Five particles on a line with contact forces, of masses 1, 1, 3, 3 and 1

In the 1D continuum (ħ = 1), five particles with masses 1, 1, 3, 3 and 1 have
H = p₁²/2 + p₂²/2 + p₃²/6 + p₄²/6 + p₅²/2 − 3δ(x₁₃) − 3δ(x₁₄) − 4δ(x₁₅) − 3δ(x₂₃) − 3δ(x₂₄) − 4δ(x₂₅) − δ(x₃₄).
E is the bottom of the spectrum at zero total momentum, with no exchange symmetry imposed. Here xᵢⱼ = xᵢ − xⱼ.

Final and intermediate bounds are rounded outwards (lower ones down, upper ones up). Percentage gaps come from the printed bounds.

1. Pairs. If the momentum k is conjugate to a separation x, the lowest level of ak² − gδ(x) is −g²/(4a). A sum of such terms is at least the sum of their minima, and repulsions can be dropped. If each particle splits its kinetic energy equally among its attractive pairs, they get a = 2/9, 2/9, 5/12, 2/9, 2/9, 5/12, 1/9, and E ≥ −(4·9/(2/9) + 2·16/(5/12) + 1/(1/9))/4 = −61.95.

2. Local energy. The kinks of ψ = exp(−(1/4)(9|x₁₃| + 9|x₁₄| + 8|x₁₅| + 9|x₂₃| + 9|x₂₄| + 8|x₂₅| + 6|x₃₄|)) cancel every δ. With the particles in a given order, ψ decays along each gap at a rate that sums the coefficients across it. Let Q = Σ (change of rate at a particle)²/(its mass). With rates in units of 1/4, Hψ/ψ = −(1/32)Q. Up to symmetry, with relative multiplicities marked ×, the orders are
12345 (×2): rates 26, 52, 40, 16; Q = 26² + 26² + 12²/3 + 24²/3 + 16² = 1848
12354 (×2): rates 26, 52, 40, 24; Q = 26² + 26² + 12²/3 + 16² + 24²/3 = 1848
12534 (×2): rates 26, 52, 36, 24; Q = 26² + 26² + 16² + 12²/3 + 24²/3 = 1848
13245 (×2): rates 26, 32, 40, 16; Q = 26² + 6²/3 + 8² + 24²/3 + 16² = 1200
13254 (×2): rates 26, 32, 40, 24; Q = 26² + 6²/3 + 8² + 16² + 24²/3 = 1200
13425 (×2): rates 26, 32, 26, 16; Q = 26² + 6²/3 + 6²/3 + 10² + 16² = 1056
13452 (×2): rates 26, 32, 26, 26; Q = 26² + 6²/3 + 6²/3 + 26² = 1376
13524 (×2): rates 26, 32, 32, 24; Q = 26² + 6²/3 + 8² + 24²/3 = 944
13542: rates 26, 32, 32, 26; Q = 26² + 6²/3 + 6²/3 + 26² = 1376
15234 (×2): rates 26, 26, 36, 24; Q = 26² + 10² + 12²/3 + 24²/3 = 1016
15324 (×2): rates 26, 26, 32, 24; Q = 26² + 6²/3 + 8² + 24²/3 = 944
31245 (×2): rates 24, 32, 40, 16; Q = 24²/3 + 8² + 8² + 24²/3 + 16² = 768
31254 (×2): rates 24, 32, 40, 24; Q = 24²/3 + 8² + 8² + 16² + 24²/3 = 768
31425 (×2): rates 24, 32, 26, 16; Q = 24²/3 + 8² + 6²/3 + 10² + 16² = 624
31524: rates 24, 32, 32, 24; Q = 24²/3 + 8² + 8² + 24²/3 = 512
34125 (×2): rates 24, 36, 26, 16; Q = 24²/3 + 12²/3 + 10² + 10² + 16² = 696
By Barta's inequality a worst order, 12345, gives E ≥ −(1/32)·1848 = −57.75.

3. The same ψ as a trial state. An order's weight is its relative multiplicity (1 unless marked) over the product of its rates:
Σ weights = 2/865280 + 2/1297920 + 2/1168128 + 2/532480 + 2/798720 + 2/346112 + 2/562432 + 2/638976 + 1/692224 + 2/584064 + 2/519168 + 2/491520 + 2/737280 + 2/319488 + 1/589824 + 2/359424 ≤ 0.000053312,
Σ weights·Q = 3696/865280 + 3696/1297920 + 3696/1168128 + 2400/532480 + 2400/798720 + 2112/346112 + 2752/562432 + 1888/638976 + 1376/692224 + 2032/584064 + 1888/519168 + 1536/491520 + 1536/737280 + 1248/319488 + 512/589824 + 1392/359424 ≥ 0.054703,
so E ≤ −(1/32)·0.054703/0.000053312 ≤ −32.06.

Result: −57.75 ≤ E ≤ −32.06. Relative to the trial state's total binding, 32.06, the gaps are 93.2% (equal shares) and 80.1% (local energy). Orders equivalent to 12345 hold 4.3% of ψ², and those equivalent to 31425, with the largest weight, hold 11.7%.

The same argument bounds each pair of fragments. Their largest Q add up to one of these values, each shown for one split:
2345 and 1: 26² + 3²/3 + 15²/3 + 8² = 818
1245 and 3: 17² + 17² + 18²/3 + 16² = 942
1234 and 5: 18² + 18² + 12²/3 + 24²/3 = 888
345 and 12: 6²/3 + 6²/3 = 24
245 and 13: 17² + 9²/3 + 8² + 9² + 9²/3 = 488
234 and 15: 18² + 3²/3 + 15²/3 + 8² + 8² = 530
125 and 34: 8² + 8² + 16² + 6²/3 + 6²/3 = 408
124 and 35: 9² + 9² + 18²/3 = 270
So the break-up threshold is at least −(1/32)·942 ≥ −29.44, and the cluster is bound by at least 2.62.

Second case. Five particles with masses 3, 3, 1, 1 and 1 have
H = p₁²/6 + p₂²/6 + p₃²/2 + p₄²/2 + p₅²/2 − δ(x₁₂) − 3δ(x₁₅) − 3δ(x₂₅) − δ(x₃₄) − 6δ(x₃₅) − 6δ(x₄₅).

1. Pairs. If each particle splits its kinetic energy equally among its attractive pairs, they get a = 1/6, 5/24, 5/24, 1/2, 3/8, 3/8, and E ≥ −(1/(1/6) + 2·9/(5/24) + 1/(1/2) + 2·36/(3/8))/4 = −71.6.

2. Local energy. The kinks of ψ = exp(−(1/4)(6|x₁₂| + 9|x₁₅| + 9|x₂₅| + 2|x₃₄| + 12|x₃₅| + 12|x₄₅|)) cancel every δ. With rates in units of 1/4, Hψ/ψ = −(1/32)Q. Up to symmetry, with relative multiplicities marked ×, the orders are
12345 (×2): rates 15, 18, 32, 42; Q = 15²/3 + 3²/3 + 14² + 10² + 42² = 2138
12354 (×2): rates 15, 18, 32, 14; Q = 15²/3 + 3²/3 + 14² + 18² + 14² = 794
12534 (×2): rates 15, 18, 24, 14; Q = 15²/3 + 3²/3 + 6² + 10² + 14² = 410
13245 (×2): rates 15, 29, 32, 42; Q = 15²/3 + 14² + 3²/3 + 10² + 42² = 2138
13254 (×2): rates 15, 29, 32, 14; Q = 15²/3 + 14² + 3²/3 + 18² + 14² = 794
13425 (×2): rates 15, 29, 39, 42; Q = 15²/3 + 14² + 10² + 3²/3 + 42² = 2138
13452 (×2): rates 15, 29, 39, 15; Q = 15²/3 + 14² + 10² + 24² + 15²/3 = 1022
13524 (×2): rates 15, 29, 29, 14; Q = 15²/3 + 14² + 15²/3 + 14² = 542
13542: rates 15, 29, 29, 15; Q = 15²/3 + 14² + 14² + 15²/3 = 542
15234 (×2): rates 15, 39, 24, 14; Q = 15²/3 + 24² + 15²/3 + 10² + 14² = 1022
15324 (×2): rates 15, 39, 29, 14; Q = 15²/3 + 24² + 10² + 15²/3 + 14² = 1022
31245 (×2): rates 14, 29, 32, 42; Q = 14² + 15²/3 + 3²/3 + 10² + 42² = 2138
31254 (×2): rates 14, 29, 32, 14; Q = 14² + 15²/3 + 3²/3 + 18² + 14² = 794
31425 (×2): rates 14, 29, 39, 42; Q = 14² + 15²/3 + 10² + 3²/3 + 42² = 2138
31524: rates 14, 29, 29, 14; Q = 14² + 15²/3 + 15²/3 + 14² = 542
34125 (×2): rates 14, 24, 39, 42; Q = 14² + 10² + 15²/3 + 3²/3 + 42² = 2138
By Barta's inequality a worst order, 12345, gives E ≥ −(1/32)·2138 = −1069/16 ≥ −66.82.

3. The same ψ as a trial state.
Σ weights = 2/362880 + 2/120960 + 2/90720 + 2/584640 + 2/194880 + 2/712530 + 2/254475 + 2/176610 + 1/189225 + 2/196560 + 2/237510 + 2/545664 + 2/181888 + 2/665028 + 1/164836 + 2/550368 = 13/99225 ≤ 0.00013102,
Σ weights·Q = 4276/362880 + 1588/120960 + 820/90720 + 4276/584640 + 1588/194880 + 4276/712530 + 2044/254475 + 1084/176610 + 542/189225 + 2044/196560 + 2044/237510 + 4276/545664 + 1588/181888 + 4276/665028 + 542/164836 + 4276/550368 ≥ 0.12550,
so E ≤ −(1/32)·0.12550/0.00013102 ≤ −29.93.

Result: −66.82 ≤ E ≤ −29.93. Relative to the trial state's total binding, 29.93, the gaps are 139% (equal shares) and 123% (local energy). Orders equivalent to 12345 hold 4.2% of ψ², and those equivalent to 12534, with the largest weight, hold 16.8%.

The same argument bounds each pair of fragments. Their largest Q add up to one of these values, each shown for one split:
2345 and 1: 9²/3 + 14² + 10² + 33² = 1412
1245 and 3: 15²/3 + 3²/3 + 12² + 30² = 1122
1234 and 5: 6²/3 + 6²/3 + 2² + 2² = 32
345 and 12: 14² + 10² + 24² + 6²/3 + 6²/3 = 896
245 and 13: 9²/3 + 12² + 21² = 612
234 and 15: 2² + 2² + 9²/3 + 9² = 116
125 and 34: 15²/3 + 3²/3 + 18² + 2² + 2² = 410
124 and 35: 6²/3 + 6²/3 + 12² + 12² = 312
So the break-up threshold is at least −(1/32)·1412 ≥ −44.13, which is too low for −29.93 to prove binding.

Third case. Five particles with masses 1, 1, 3, 3 and 1 have
H = p₁²/2 + p₂²/2 + p₃²/6 + p₄²/6 + p₅²/2 − 2δ(x₁₂) − 2δ(x₁₃) − 2δ(x₁₄) − 2δ(x₁₅) − 2δ(x₂₃) − 2δ(x₂₄) − 2δ(x₂₅) + δ(x₃₅) + δ(x₄₅).

1. Pairs. If each particle splits its kinetic energy equally among its attractive pairs, they get a = 1/4, 5/24, 5/24, 3/8, 5/24, 5/24, 3/8, and E ≥ −(4/(1/4) + 4·4/(5/24) + 2·4/(3/8))/4 = −428/15 ≥ −28.54.

2. Local energy. The kinks of ψ = exp(−(1/4)(4|x₁₂| + 6|x₁₃| + 6|x₁₄| + 4|x₁₅| + 6|x₂₃| + 6|x₂₄| + 4|x₂₅| − 3|x₃₅| − 3|x₄₅|)) cancel every δ. With rates in units of 1/4, Hψ/ψ = −(1/32)Q. Up to symmetry, with relative multiplicities marked ×, the orders are
12345 (×2): rates 20, 32, 17, 2; Q = 20² + 12² + 15²/3 + 15²/3 + 2² = 698
12354 (×2): rates 20, 32, 17, 9; Q = 20² + 12² + 15²/3 + 8² + 9²/3 = 710
12534 (×2): rates 20, 32, 18, 9; Q = 20² + 12² + 14² + 9²/3 + 9²/3 = 794
13245 (×2): rates 20, 17, 17, 2; Q = 20² + 3²/3 + 15²/3 + 2² = 482
13254 (×2): rates 20, 17, 17, 9; Q = 20² + 3²/3 + 8² + 9²/3 = 494
13425 (×2): rates 20, 17, 14, 2; Q = 20² + 3²/3 + 3²/3 + 12² + 2² = 554
13452 (×2): rates 20, 17, 14, 20; Q = 20² + 3²/3 + 3²/3 + 6² + 20² = 842
13524 (×2): rates 20, 17, 17, 9; Q = 20² + 3²/3 + 8² + 9²/3 = 494
13542: rates 20, 17, 17, 20; Q = 20² + 3²/3 + 3²/3 + 20² = 806
15234 (×2): rates 20, 14, 18, 9; Q = 20² + 6² + 4² + 9²/3 + 9²/3 = 506
15324 (×2): rates 20, 14, 17, 9; Q = 20² + 6² + 3²/3 + 8² + 9²/3 = 530
31245 (×2): rates 9, 17, 17, 2; Q = 9²/3 + 8² + 15²/3 + 2² = 170
31254 (×2): rates 9, 17, 17, 9; Q = 9²/3 + 8² + 8² + 9²/3 = 182
31425 (×2): rates 9, 17, 14, 2; Q = 9²/3 + 8² + 3²/3 + 12² + 2² = 242
31524: rates 9, 17, 17, 9; Q = 9²/3 + 8² + 8² + 9²/3 = 182
34125 (×2): rates 9, 18, 14, 2; Q = 9²/3 + 9²/3 + 4² + 12² + 2² = 218
By Barta's inequality the worst order, 13452, gives E ≥ −(1/32)·842 = −421/16 ≥ −26.32.

3. The same ψ as a trial state.
Σ weights = 2/21760 + 2/97920 + 2/103680 + 2/11560 + 2/52020 + 2/9520 + 2/95200 + 2/52020 + 1/115600 + 2/45360 + 2/42840 + 2/5202 + 2/23409 + 2/4284 + 1/23409 + 2/4536 ≤ 0.0021325,
Σ weights·Q = 1396/21760 + 1420/97920 + 1588/103680 + 964/11560 + 988/52020 + 1108/9520 + 1684/95200 + 988/52020 + 806/115600 + 1012/45360 + 1060/42840 + 340/5202 + 364/23409 + 484/4284 + 182/23409 + 436/4536 ≥ 0.70123,
so E ≤ −(1/32)·0.70123/0.0021325 ≤ −10.27.

Result: −26.32 ≤ E ≤ −10.27. Relative to the trial state's total binding, 10.27, the gaps are 178% (equal shares) and 156% (local energy). Orders equivalent to 13452 hold 0.99% of ψ², and those equivalent to 31425, with the largest weight, hold 21.9%.

The same argument bounds each pair of fragments. Their largest Q (0 for one without attraction) add up to one of these values, each shown for one split:
2345 and 1: 16² + 10² + 3²/3 + 3²/3 = 362
1245 and 3: 14² + 3²/3 + 3² + 14² = 404
1234 and 5: 16² + 16² = 512
345 and 12: 4² + 4² = 32
245 and 13: 10² + 7² + 3²/3 + 6² + 6²/3 = 200
125 and 34: 8² + 8² = 128
So the break-up threshold is at least −(1/32)·512 = −16, which is too low for −10.27 to prove binding.